Nine particles with an exponential well: the lowest level of each permutation symmetry

Nine particles of equal mass move in the three-dimensional continuum at zero total momentum, with H = Σpᵢ²/2m + Σv(rᵢⱼ) over 36 pairs and v(r) = −4 exp(−r). Units are ħ = m = 1. Functions of their positions are sorted by Young diagrams, from the symmetric [9] to the antisymmetric [1,1,1,1,1,1,1,1,1]. Bound the bottom E of the spectrum for each diagram with at most four rows. Which orderings follow?

Bounds and ranges are rounded outwards (lower ends down, upper ends up). Gaps come from the printed numbers.

Pairs. At zero total momentum H is the sum over pairs of ap² + v with a = 2/9 (Hall–Post), so an even pair is above that operator's lowest even level, and an odd pair above its lowest odd one (0 if there is none). These are at least −1.257 and −0.475. On average, even pairs outnumber odd ones by the diagram's content, Σ(column − row).
Stars. H is also half the sum, over each choice of a central particle, of the others moving independently around it in ap² + v with a = 1/8 (Lévy-Leblond). They must fill its levels as if each column of the diagram were one kind of fermion. Let Fₙ be the sum of the lowest n states; labels such as 1p count the levels within a partial wave. A column of length n then contributes [(9 − n)Fₙ + nFₙ₋₁]/2. The lowest states are at or above −1.620 (1s) and −0.861 (1p ×3).
diagram | content | even, odd pairs | pairs: E ≥
[9] | 36 | 36, 0 | −45.26
[8,1] | 27 | 31.5, 4.5 | −41.74
[7,2] | 20 | 28, 8 | −39.00
[7,1,1] | 18 | 27, 9 | −38.22
[6,3] | 15 | 25.5, 10.5 | −37.05
[6,2,1] | 12 | 24, 12 | −35.87
[6,1,1,1] | 9 | 22.5, 13.5 | −34.70
[5,4] | 12 | 24, 12 | −35.87
[5,3,1] | 8 | 22, 14 | −34.31
[5,2,2] | 6 | 21, 15 | −33.53
[5,2,1,1] | 4 | 20, 16 | −32.74
[4,4,1] | 6 | 21, 15 | −33.53
[4,3,2] | 3 | 19.5, 16.5 | −32.35
[4,3,1,1] | 1 | 18.5, 17.5 | −31.57
[4,2,2,1] | −1 | 17.5, 18.5 | −30.79
[3,3,3] | 0 | 18, 18 | −31.18
[3,3,2,1] | −3 | 16.5, 19.5 | −30.01
[3,2,2,2] | −6 | 15, 21 | −28.83
Stars beat pairs for none of these; for [3,2,2,2] they give 5 F₄ + 4 F₃ + 4 F₁ ≥ −40.87.

Upper bounds come from one determinant for each column, a product that has exactly that symmetry because the columns fill nested sets of oscillator orbitals, the lowest being exp(−r²/2s), filled in the order x, y, z, xx, xy, xz, yy, …. With Q quanta, their internal kinetic energy is (Q + 12)/2s, and their potential energy is a sum of Talmi integrals Iₖ, the means of v in the densities r²ᵏ exp(−r²/2s). As v is concave in r², any tangent α + λr² lies above it, and that solvable problem bounds E from the same side (envelope theory). The gap to the best lower bound is relative to the size of the lower bound.
diagram | Q | ⟨V⟩ | s | E ≤ | envelope: E ≤ | gap
[9] | 0 | 36I₀ | 0.253 | −44.41 | −36.66 | 1.9%
[8,1] | 1 | (63/2)I₀ + (9/2)I₁ | 0.271 | −40.52 | −32.46 | 2.9%
[7,2] | 2 | (111/4)I₀ + (15/2)I₁ + (3/4)I₂ | 0.29 | −36.86 | −28.55 | 5.5%
[7,1,1] | 2 | 27I₀ + 9I₁ | 0.289 | −36.74 | −28.55 | 3.9%
[6,3] | 3 | (99/4)I₀ + 9I₁ + (9/4)I₂ | 0.31 | −33.44 | −24.89 | 9.7%
[6,2,1] | 3 | (47/2)I₀ + (23/2)I₁ + I₂ | 0.309 | −33.23 | −24.89 | 7.4%
[6,1,1,1] | 3 | (45/2)I₀ + (27/2)I₁ | 0.308 | −33.06 | −24.89 | 4.7%
[5,4] | 4 | (45/2)I₀ + 9I₁ + (9/2)I₂ | 0.331 | −30.26 | −21.48 | 16%
[5,3,1] | 4 | (83/4)I₀ + (25/2)I₁ + (11/4)I₂ | 0.33 | −29.96 | −21.48 | 13%
[5,2,2] | 4 | 20I₀ + 14I₁ + 2I₂ | 0.33 | −29.83 | −21.48 | 11%
[5,2,1,1] | 4 | (77/4)I₀ + (31/2)I₁ + (5/4)I₂ | 0.329 | −29.70 | −21.48 | 9.3%
[4,4,1] | 5 | (75/4)I₀ + 12I₁ + (21/4)I₂ | 0.353 | −26.92 | −18.30 | 20%
[4,3,2] | 5 | (35/2)I₀ + (29/2)I₁ + 4I₂ | 0.352 | −26.70 | −18.30 | 17%
[4,3,1,1] | 5 | (67/4)I₀ + 16I₁ + (13/4)I₂ | 0.351 | −26.57 | −18.30 | 16%
[4,2,2,1] | 5 | 16I₀ + (35/2)I₁ + (5/2)I₂ | 0.351 | −26.44 | −18.30 | 14%
[3,3,3] | 6 | 15I₀ + 15I₁ + 6I₂ | 0.375 | −23.66 | −15.33 | 24%
[3,3,2,1] | 6 | (55/4)I₀ + (35/2)I₁ + (19/4)I₂ | 0.374 | −23.44 | −15.33 | 22%
[3,2,2,2] | 6 | (51/4)I₀ + (39/2)I₁ + (15/4)I₂ | 0.374 | −23.26 | −15.33 | 19%

What follows. The bounds order 85 of the 153 pairs of diagrams, through chains of these steps: [9] is below [8,1]; [8,1] is below [7,2], [7,1,1] and [6,3]; [7,2] and [7,1,1] are below [6,2,1], [6,1,1,1], [5,4], [5,3,1], [5,2,2] and [4,4,1]; [6,3], [6,2,1] and [6,1,1,1] are below [5,2,1,1], [4,3,2], [4,3,1,1], [4,2,2,1], [3,3,3] and [3,3,2,1]; [5,4] is below [3,3,2,1] and [3,2,2,2]; [5,3,1], [5,2,2] and [5,2,1,1] are below [3,2,2,2]. Among them are [7,1,1] < [5,4], [6,1,1,1] < [4,3,2] and [6,1,1,1] < [3,3,3], where neither diagram comes from the other by moving boxes downwards. The step from [9] to [8,1] costs between 2.6 and 4.8.